Weighted clusters for the mixed-spin (1/2, 3/2) Heisenberg model on the three-dimensional Lieb lattice

Spins 1/2 (A sites) and 3/2 (B sites) sit on the infinite three-dimensional Lieb lattice (a simple cubic lattice with an extra site on every bond). Its 3D cell has four sites (A, B1 to B3), and B1(0,1,0) is B1 shifted by (0,1,0) cells. Each cell's six bonds are equivalent, with J = 1: A–B1, A–B1(0,1,0), A–B2, A–B2(0,0,1), A–B3, A–B3(−1,0,0).
H = Σ J Sᵢ·Sⱼ counts each bond once, with ħ = 1. Bound the ground-state energy per site, e.

Bounds are rounded outwards (lower ones down, upper ones up), and a tiny safety margin can shift even round values. Gaps and percentages come from the printed numbers.

Let c be the mean of ⟨S·S⟩ over the bonds. Then e = 1.5 c. Adding angular momenta shows 6c ≥ −5 on a six-arm star (A, B1, B2, B3, B1(0,1,0), B2(0,0,1), B3(−1,0,0)). Multiplying by 0.25 gives e ≥ −1.2500.

Any state bounds e from above. These repeat a unit along the given cell vectors, perhaps with commuting or disjoint gates on top, so that interval arithmetic can evaluate them on the infinite lattice.
optimized unit | repeated by | e ≤
four unentangled spins | (1,0,0) (0,1,0) (0,0,1) | −1.125 + 10⁻⁶
four spins with 6 commuting gates exp(−iθSᶻSᶻ), one a bond, in local axes | (1,0,0) (0,1,0) (0,0,1) | −1.2431
one 8-site cluster | (1,1,0) (1,0,1) (0,1,1) | −1.1959
one 8-site cluster joined by two 2-site gates | (1,0,0) (0,1,1) (0,1,−1) | −1.2156

For Anderson's cluster bound, spread one cell's total coupling, 6 for c, over the matching terms in a cluster, to make an operator W. Averaged over its symmetry copies, ⟨W⟩ = 4e in the ground state, so e ≥ λ/4 for its lowest eigenvalue λ. The weights can be tuned, and other terms added with weights that cancel over equivalent places, since neither changes that average. These are six of 19 clusters tried with tuned weights, each the best trade-off of bound and simplicity in its size range, except VI, picked as a weaker contrast:
I, A with two of its six neighbours: A, B1, B1(0,1,0)
II, B1 with its two neighbours and two further sites: B1, A, A(0,−1,0), B1(0,1,0), B1(0,−1,0)
III, A with five of its six neighbours: A, B1, B2, B3, B2(0,0,1), B3(−1,0,0)
IV, A with its six neighbours: A, B1, B2, B3, B1(0,1,0), B2(0,0,1), B3(−1,0,0)
V, A with its six neighbours and two further sites: A, B1, B1(0,1,0), A(0,−1,0), A(0,1,0), B2, B3, B2(0,0,1), B3(−1,0,0)
VI, a bond with two of its six neighbours and five further sites: A, B1, A(0,−1,0), B1(0,1,0), A(0,1,0), B1(0,−1,0), A(0,−2,0), B1(0,2,0), A(0,2,0)

The table has certified lower bounds on e, with the number of free weights in brackets. The gap is from a row's best bound to the best trial state's energy, relative to that energy's magnitude, 1.2431.
cluster | sites | bonds | equal weights | tuned weights | added pair terms | added four-site terms | gap | seconds
I | 3 | 2 | −1.5001 | none free | none free | not run | 21% | <0.1
II | 5 | 4 | −1.4881 | −1.4874 (1) | none free | none free | 20% | 0.1
III | 6 | 5 | −1.2751 | −1.2751 (1) | −1.2751 (3) | −1.2751 (6) | 2.6% | 0.2
IV | 7 | 6 | −1.2501 | none free | none free | none free | 0.56% | 0.1
V | 9 | 8 | −1.3739 | −1.2501 (2) | −1.2501 (6) | not run | 0.56% | 2
VI | 9 | 8 | −1.5617 | −1.4815 (3) | −1.4758 (10) | −1.4756 (58) | 19% | 5
The 7 sites of IV beat the 9 of VI by 0.2255.

Number the sites of IV from 1 to 7. Equal weights put 1 for c on 1–2, 1–3, 1–4, 1–5, 1–6, 1–7. For total Sᶻ = 13/2, 15/2, 17/2, 19/2, W's lowest levels are −5.0000, −5.0000, −5.0000, 4.5000, and no other sector goes below the least of them. Interval Cholesky factorization proves W ≥ −5.0001, so e ≥ −1.2501.

No cluster here improves on the −1.2500 worked out above. So −1.2500 ≤ e ≤ −1.2431, which is 0.1181 to 0.1250 below the unentangled state's −1.125. Quantum Monte Carlo on 864 sites at temperature 1/20 gives an uncertified −1.2447 ± 0.0003.